Stark shift of dimethylstannane at 15 kV/cm

Treat dimethylstannane (SMILES [CH3][SnH2][CH3]) as a rigid rotor with principal axes a, b and c, ignoring nuclear spin. Its calculated dipole (B3LYP/def2-SVPD) is 0.75 D along the b axis. With no angular momentum about the field, a state is a function of the field's direction n = (x, y, z) in the frame (a, b, c). In GHz, with its rounded rotational constants, a coupling of 0.5034 per D·kV/cm and L = −i n×∇ on the unit sphere,

H = 9.65 L_x² + 4.54 L_y² + 3.38 L_z² − 5.66y.

Bound its lowest eigenvalue E, and how well 15 kV/cm orients the dipole. All claims are about this model, not about experiment.

Bounds, including derived ones and any figure marked "at least", are rounded outwards (lower ones down, upper ones up). Gaps and percentages come from the printed bounds.

The field term alone gives E ≥ −5.66. To use the kinetic energy, take Barta's bound E ≥ min Hψ/ψ with ψ = exp(k·n). The linear part of this local energy is (13.03k_y − 5.66)y, when k_x = k_z = 0, and the rest is −9.65(n×k)_x² − 4.54(n×k)_y² − 3.38(n×k)_z². Cancelling the linear part, with k ≈ (0, 0.434, 0), proves E ≥ −1.83. The better choice k = (0, 0.35, 0) has

Hψ/ψ ≈ −1.0995y − 0.4141x² − 1.1821z².

Add 1.183(x² + y² + z² − 1), which is zero, and complete the squares:

0.769x² + 1.183(y − 0.4647)² + 0.000875z² − 1.4385.

Done in exact fractions, this gives E ≥ −1.439.

From above, k = (0, 0.42, 0) has |⟨n⟩| = coth 2|k| − 1/(2|k|) = 0.267656, with |k| = 0.420000, and energy (0.267656/0.420000)(6.515·0.42² − 5.66·0.42). Hence E ≤ −0.7825.

For a convergent ladder, keep the spherical harmonics up to J, and within the rest replace the field term by its minimum, −5.66. That lowers H and leaves only shell J + 1 coupled; higher shells lie above 3.38(J + 2)(J + 3) − 5.66. At J = 0 the coupled levels solve E = −5.66²/[3(7.370 − E)], the rest of shell 1 lies at 2.260 and 8.530, and the bound is the least of all these.

J | lower | Ritz (upper) | gap/|E| | time
0 | −1.3 | 0 | 165% | 3 ms
1 | −0.790 | −0.773 | 2.2% | 3 ms
2 | −0.786386 | −0.786327 | 0.0075% | 3 ms
3 | −0.78637972 | −0.78637962 | 1.3×10⁻⁵% | 6 ms
4 | −0.78637971 | −0.78637970 | 1.3×10⁻⁶% | 4 ms

So the exponentials miss E by 83% from below and 0.49% from above, and the ladder passes them at J = 0 and J = 2. Second-order perturbation theory, −(5.66²/13.03)/3 = −0.8195, is too low by at least 0.033. Harmonic libration about the field, with quanta 6.186 and 10.45, gives half their sum less 5.66, or 2.658, too high by at least 3.4.

E is concave in the field, and its slope against the relative field is −5.66⟨cos⟩, for the angle between dipole and field. At 14.85 and 15.15 kV/cm it is at least −0.77133 and −0.80157, against at most −0.78637 midway. So (−0.77133 + 0.78637)/0.01 ≤ 5.66⟨cos⟩ ≤ (−0.78637 + 0.80157)/0.01, and for dimethylstannane ⟨cos⟩ lies in [0.2657, 0.2686]. The next eigenvalue of this H, 7.92 above E without a field, lies in [7.598920, 7.598922] by the last row's matrices, which is 8.38529 to 8.38531 above it.

Gaps and ratios use the printed bounds unless stated. Intermediate decimals and uncertified values are each rounded from full precision, but the libration estimate uses the printed ones. The comparisons with E use the table's best bounds, which are tighter than the worked exponentials'.